Two bosons and an impurity in a one-dimensional trap

Two identical bosons A of mass 1 and an atom B of mass 4 move on a continuous line, each in a harmonic trap with ħ = ω = 1. Pairs repel by gδ(x − x′), with g(AA) = 1 and g(AB) = 0.5. E is the third level of even parity of the internal motion, without the centre of mass's ½.

Bounds are rounded outwards (lower ones down, upper ones up). Gaps come from the printed numbers.

In mass-scaled coordinates this is a plane oscillator, where a pair of reduced mass μ makes a δ line of strength γ = g√μ: 1√(1/2) = 0.70711 for AA and 0.5√(4/5) = 0.44721 for AB. Each ordering fills a wedge of angle φ, with cos²φ = (1/2) × (4/5)/1² = 2/5 (50.768°) for AAB and cos²φ = (4/5) × (4/5)/4² = 1/25 (78.463°) for ABA. Free levels are 1, 3, 3, 5, 5, 5, 7, 7, …, and hard cores on all three pairs give 3 + 180°/78.463° in ABA, so 3 ≤ E ≤ 5.295.

In the free states with (2, 0) and (0, 2) quanta along and across AA, √π V = 0.70711 × [[1, 0], [0, 1/2]] + 2 × 0.44721 × [[17/50, 9/25], [9/25, 11/25]] ≈ [[1.011, 0.322], [0.322, 0.747]], with eigenvalues 0.531 and 1.227, so first order estimates 3 + 1.227/√π = 3.692.

Weinstein weakens each line by letting it act on only n Hermite modes. With G their free resolvent, each negative eigenvalue of 1/γ + G(ε) is a level lifted above ε. Take ε = 3.3 and the mode exp(−x²/2), which leaves 2.8 for the motion across. On one line G = Γ(−1.15)/2Γ(−0.65) = −0.8232. Between lines √π G = Σⱼ C(2j, j) 4⁻ʲ cos²ʲφ/(2j + 1 − ε):
AA and AB: −1/2.3 − (1/5)/0.3 + (3/50)/1.7 + (1/50)/3.7 + (7/1000)/5.7 + …, so the whole series gives G = −0.5975
AB and the other AB: −1/2.3 − (1/50)/0.3 + (3/5000)/1.7 + 2.00×10⁻⁵/3.7 + 7.00×10⁻⁷/5.7 + …, so G = −0.2827.
On AA and the normalized sum of the AB modes (whose coupling to AA gains √2), 1/γ + G = [[1.4142 − 0.8232, −0.8450], [−0.8450, 2.2361 − 0.8232 − 0.2827]], with eigenvalues −0.026 and 1.75. Of three free levels under 3.3, two can stay, so E ≥ 3.3. At 3.35, [[0.736, −0.761], [−0.761, 1.285]] lifts zero of three, too few.

Rayleigh–Ritz with polynomials in each wedge's polar coordinates gives upper bounds. Gaps are relative to the shift from 3, about 0.582.
n | trial functions | lower | upper | gap | time
1 | 6 | 3.30 | 4.68 | 237% | 50 ms
2 | 15 | 3.561 | 3.600 | 6.7% | 50 ms
4 | 45 | 3.5792 | 3.5817 | 0.43% | 60 ms
8 | 91 | 3.58104 | 3.58161 | 0.098% | 80 ms
16 | 191 | 3.58144 | 3.58161 | 0.029% | 0.16 s
32 | 305 | 3.581554 | 3.581610 | 0.0096% | 0.43 s
So 3.581554 ≤ E ≤ 3.581610. Eight modes give 3.335 without AA (whose trial ⟨V⟩ is 0.196) and 3.306 without AB (whose trial ⟨V⟩ is 0.284).

The same methods enclose the other low levels of this symmetry.
level | free | bounds (lower at n = 8) | all cores hard
lowest | 1 | [1.69898, 1.69932] | 1 + 180°/78.463° ≈ 3.294 in ABA
second | 3 | [3.247866, 3.247884] | 1 + 180°/50.768° ≈ 4.546 in AAB
fourth | 5 | [5.209526, 5.209559] | 3 + 180°/50.768° ≈ 6.546 in AAB
fifth | 5 | [5.441323, 5.441328] | 5 + 180°/78.463° ≈ 7.294 in ABA
sixth | 5 | [5.51278, 5.51357] | 1 + 540°/78.463° ≈ 7.882 in ABA

Scaling all couplings:
g(AA), g(AB) | lower at n = 16 | upper
0.1, 0.05 | 3.0680546 | 3.0680550
0.5, 0.25 | 3.317373 | 3.317405
2, 1 | 3.97999 | 3.98061
10, 5 | 4.92000 | 4.92078